Relaxation of a shock in a biased exclusion process with up to 4 particles a site

A particle hops from a site with a to a neighbour with b at rate u(a)v(b) times 25/26 to the right and 1/26 to the left, where u(1…4) = 1, 1, 1, 3 and v(0…3) = 3, 1, 1, 1. Detailed balance makes minus the generator similar to a symmetric H = Σhᵢ on the infinite chain. Bound Δ, the infimum of its positive spectrum over finite changes to the empty chain, the full chain and the kink that is empty on the left and full on the right.

All bounds are rounded outwards (lower ones down, upper ones up). The percentage width comes from the printed bounds, as does the percentage after “at least”, which is rounded down.

By occupations, minus the generator has these nonzero blocks on one bond:
01 10 (and 1 more with this spectrum): [[3,−3], [−75,75]]/26, eigenvalues 0, 3
02 11 20 (and 1 more with this spectrum): [[3,−3,0], [−25,26,−1], [0,−75,75]]/26, characteristic polynomial x(676x² − 2704x + 2103), eigenvalues 0, (52 − √601)/26, (52 + √601)/26
03 12 21 30 (and 1 more with this spectrum): [[3,−3,0,0], [−25,26,−1,0], [0,−25,26,−1], [0,0,−75,75]]/26, characteristic polynomial x(338x³ − 1690x² + 2391x − 1014), eigenvalues 0, 0.832, 1.23, 2.94
04 13 22 31 40: [[9,−9,0,0,0], [−25,26,−1,0,0], [0,−25,26,−1,0], [0,0,−25,26,−1], [0,0,0,−225,225]]/26, eigenvalues 0, 0.768, 1.12, 1.42, 8.70
The largest eigenvalue of any block is at most 87/10. The slowest blocks on two bonds are
001 010 100 (and 1 more with this spectrum): [[3,−3,0], [−75,78,−3], [0,−75,75]]/26, eigenvalues 0, 63/26, 93/26
002 011 020 101 110 200 (and 1 more with this spectrum): [[3,−3,0,0,0,0], [−25,29,−1,−3,0,0], [0,−75,78,0,−3,0], [0,−75,0,78,−3,0], [0,0,−25,−75,101,−1], [0,0,0,0,−75,75]]/26, characteristic polynomial x(x − 1)(x − 3)²(169x² − 1183x + 1953), eigenvalues 0, 1, (91 − √469)/26, 3 (×2), (91 + √469)/26
3 particles (and 1 more with this spectrum): eigenvalues 0, 0.802, 1.20, 1.87, 2.67, …
4 particles (and 1 more with this spectrum): eigenvalues 0, 0.760, 1.09, 1.39, 1.62, …
5 particles (and 1 more with this spectrum): eigenvalues 0, 0.826, 1.22, 1.47, 1.72, …
6 particles: eigenvalues 0, 1.03, 1.05, 1.43, 1.69, …

Upper bounds. A lone particle or hole has the band w(1 − (5/13)cos k), with w = 3, so Δ ≤ 24/13. A kink's sector has exactly one zero mode, so by min–max the second level of any truncation is at least Δ. The configurations …0044…, …001344…, …0010344…, …002244…, …0014344… give [[9,−9,0,0,0], [−25,32,−3,−1,−3], [0,−75,84,0,0], [0,−25,0,32,0], [0,−75,0,0,84]]/26, whose lowest level is about 0.00842 and whose second is at most 1.10. A droplet, a few particles in the empty chain or holes in the full one, has no zero mode, so its first level counts. It is taken up to translation, at k = 0. Keeping more and more configurations, and leaving out sectors that repeat a last bound:
sector of | configurations kept | Δ ≤ | seconds, including any abandoned larger truncations
…0044… | 5, 23, 226 | 1.10, 0.778, 0.747671 | 0.7
…00144… | 7, 29, 272 | 0.986, 0.805, 0.794 | 0.7
…00244… | 8, 32, 290 | 1.04, 0.978, 0.968 | 0.8
…00200… | 3, 5, 9, 15, 31 | 2.58, 2.56, 2.56, 2.56, 2.56 | 0.05
…00300… | 6, 15, 45, 120, 496 | 2.74, 2.73, 2.73, 2.73, 2.73 | 1
…00400… | 7, 22, 95, 372 | 3.47, 3.33, 3.33, 3.33 | 1
…004100… | 12, 45, 238 | 3.61, 3.51, 3.51 | 1

Lower bounds. Let εₘ be the least nonzero level of m consecutive terms with open ends. Terms more than 1 apart commute, so their products are ≥ 0, and ‖h‖ ≤ 8.7. Squaring the block and adding its translates, as Knabe did, then gives Δ ≥ (mεₘ − 8.7)/(m − 1), which no length below makes positive. More flexibly, a semidefinite program makes Σᵢⱼhᵢhⱼ/(m − |i − j|) − γΣhᵢ/m + Y⊗1 − 1⊗Y ≥ 0 on the block, where Y acts on the excited states of m − 1 terms, within each class of strings that they connect. Over all translates Y cancels and only distant products are missing, so H² ≥ γH and Δ ≥ γ.
m | largest matrix | εₘ ≥ | particles in it | unknowns in Y | γ | seconds
2 | 19 | 0.7599 | 4 | 30 | 0.74695 | 0.08
3 | 85 | 0.7500 | 8 | 813 | 0.747623 | 1
4 | 381 | 0.7489 | 8 | – | not run | 0.7

What mattered at m = 3. Each version of that inequality is limited by a worst block state (uncertified), whose products at distance 0, 1, … add up to about the best γ, in units of its energy. With Y = 0 it has 3, 94, 3% of its energy on successive terms, whereas Y forces equal shares.
version | % of its energy in the leading parts of h, by particles n on the bond | products by distance | γ
Y = 0 | n = 4: 79, n = 3: 8, n = 5: 8, n = 1: 2, the rest: 3 | 0.940, −0.250, ≈0 | 0.689
no products beyond distance 1 | n = 4: 80, n = 3: 9, n = 5: 9, n = 1: 1, the rest: 1 | 0.844, −0.096 | 0.74745
full | n = 4: 80, n = 3: 9, n = 5: 9, n = 1: 1, the rest: 1 | 0.843, −0.096, 0.0001 | 0.747623

So 0.747623 ≤ Δ ≤ 0.747671, a width of 0.0064% of the upper bound. The sector of …0044… therefore has a level at least 59% below the lone particle's and hole's bands.